Temple's inequality for Rydberg atoms with blockade on a strip of three triangles

The bonds ⟨ij⟩ are 1–2, 1–3, 2–3, 2–4, 3–4, 3–5, 4–5. Each atom is 0 or 1 (excited, at energy δ), and bonded atoms are never both excited. Each allowed flip has amplitude −g. Enclose the lowest eigenvalue E₀ for
  (a) g = 1; δ = 2 on site 3 and 1 elsewhere
  (b) g = 2 on site 3 and 1 elsewhere; δ = 4 on sites 1, 5 and −1 elsewhere

Bounds on energies and overlaps are rounded outwards (lower ones down, upper ones up). Percentages come from the rounded numbers as printed.

(a) No off-diagonal element is positive, so by Perron–Frobenius some ground state is nonnegative and has every symmetry. Up to the site permutation (1 5)(2 4), the amplitudes (with their weights) are ψ₁ on 00000 (1), ψ₂ on 10000 (2), ψ₃ on 01000 (2), ψ₄ on 00100 (1), ψ₅ on 10010 (2), ψ₆ on 10001 (1). The weight w counts the configurations that share an amplitude. H is symmetric for the squared norm Σ wψ², and ⟨H⟩ = Σ wψ(Hψ)/Σ wψ². On the amplitudes, H acts as
  (Hψ)₁ = −2ψ₂ − 2ψ₃ − ψ₄
  (Hψ)₂ = −ψ₁ + ψ₂ − ψ₅ − ψ₆
  (Hψ)₃ = −ψ₁ + ψ₃ − ψ₅
  (Hψ)₄ = −ψ₁ + 2ψ₄
  (Hψ)₅ = −ψ₂ − ψ₃ + 2ψ₅
  (Hψ)₆ = −2ψ₂ + 2ψ₆

Delete row and column 1. What is left maps (5, 2, 1, 3, 4) to (−2, −1, 2, −1, −2), so none of its levels is below the smallest entry-by-entry ratio of the second vector to the first (Barta). By interlacing, the second level of these equations is at least β = −1/2. Then ⟨(H − E₀)(H − β)⟩ ≥ 0 gives E₀ ≥ ⟨H⟩ − σ²/(β − ⟨H⟩), for a state of variance σ² with ⟨H⟩ < β (Temple), while E₀ ≤ ⟨H⟩.

ψ = (4, 2, 2, 1, 1, 1) has Hψ = (−9, −4, −3, −2, −2, −2), and
  ⟨ψ|ψ⟩ = 16 + 8 + 8 + 1 + 2 + 1 = 36
  ⟨ψ|Hψ⟩ = −36 − 16 − 12 − 2 − 4 − 2 = −72
  ⟨Hψ|Hψ⟩ = 81 + 32 + 18 + 4 + 8 + 4 = 147
So ⟨H⟩ = −72/36 = −2 and σ² = 147/36 − (72/36)² ≈ 0.0833. In terms of the three sums, Temple's bound is (β⟨ψ|Hψ⟩ − ⟨Hψ|Hψ⟩)/(β⟨ψ|ψ⟩ − ⟨ψ|Hψ⟩), so E₀ ≥ [−(1/2)·(−72) − 147]/[−(1/2)·36 + 72] = −37/18 ≥ −2.0556.

ψ = (12, 6, 5, 3, 3, 3) has Hψ = (−25, −12, −10, −6, −5, −6), and
  ⟨ψ|ψ⟩ = 144 + 72 + 50 + 9 + 18 + 9 = 302
  ⟨ψ|Hψ⟩ = −300 − 144 − 100 − 18 − 30 − 18 = −610
  ⟨Hψ|Hψ⟩ = 625 + 288 + 200 + 36 + 50 + 36 = 1235
So ⟨H⟩ = −610/302 = −305/151 ≤ −2.0198 and σ² = 1235/302 − (610/302)² ≈ 0.0095. Then E₀ ≥ [−(1/2)·(−610) − 1235]/[−(1/2)·302 + 610] = −310/153 ≥ −2.0262. This state's squared overlap with the ground state is at least (β − ⟨H⟩)/(β − E₀) (Eckart), and so by the lower bound at least 0.995.

Hence −2.0262 ≤ E₀ ≤ −2.0198, a gap of 0.32% of the trial energy's depth below the best unsymmetrized configuration (at 0). Numerically (uncertified) E₀ ≈ −2.02270, so the lower bound has 55% of the slack.

(b) Now
  (Hψ)₁ = −2ψ₂ − 2ψ₃ − 2ψ₄
  (Hψ)₂ = −ψ₁ + 4ψ₂ − ψ₅ − ψ₆
  (Hψ)₃ = −ψ₁ − ψ₃ − ψ₅
  (Hψ)₄ = −2ψ₁ − ψ₄
  (Hψ)₅ = −ψ₂ − ψ₃ + 3ψ₅
  (Hψ)₆ = −2ψ₂ + 8ψ₆

Delete row and column 1. What is left maps (1, 3, 1, 1, 1) to (2, −4, −1, −1, 6), so β = −4/3.

ψ = (4, 1, 2, 4, 0, 0) has Hψ = (−14, 0, −6, −12, −3, −2), and
  ⟨ψ|ψ⟩ = 16 + 2 + 8 + 16 = 42
  ⟨ψ|Hψ⟩ = −56 − 24 − 48 = −128
  ⟨Hψ|Hψ⟩ = 196 + 72 + 144 + 18 + 4 = 434
So ⟨H⟩ = −128/42 = −64/21 ≤ −3.0476 and σ² = 434/42 − (128/42)² ≈ 1.0454. Then E₀ ≥ [−(4/3)·(−128) − 434]/[−(4/3)·42 + 128] = −395/108 ≥ −3.6575.

ψ = (12, 2, 6, 11, 1, 0) has Hψ = (−38, −5, −19, −35, −5, −4), and
  ⟨ψ|ψ⟩ = 144 + 8 + 72 + 121 + 2 = 347
  ⟨ψ|Hψ⟩ = −456 − 20 − 228 − 385 − 10 = −1099
  ⟨Hψ|Hψ⟩ = 1444 + 50 + 722 + 1225 + 50 + 16 = 3507
So ⟨H⟩ = −1099/347 ≤ −3.1671 and σ² = 3507/347 − (1099/347)² ≈ 0.0758. Then E₀ ≥ [−(4/3)·(−1099) − 3507]/[−(4/3)·347 + 1099] = −6125/1909 ≥ −3.2085. This state's squared overlap with the ground state is at least 0.977.

Hence −3.2085 ≤ E₀ ≤ −3.1671, a gap of 1.9% of the trial energy's depth below the best unsymmetrized configuration (at −1). Numerically E₀ ≈ −3.1749, so the lower bound has 81% of the slack.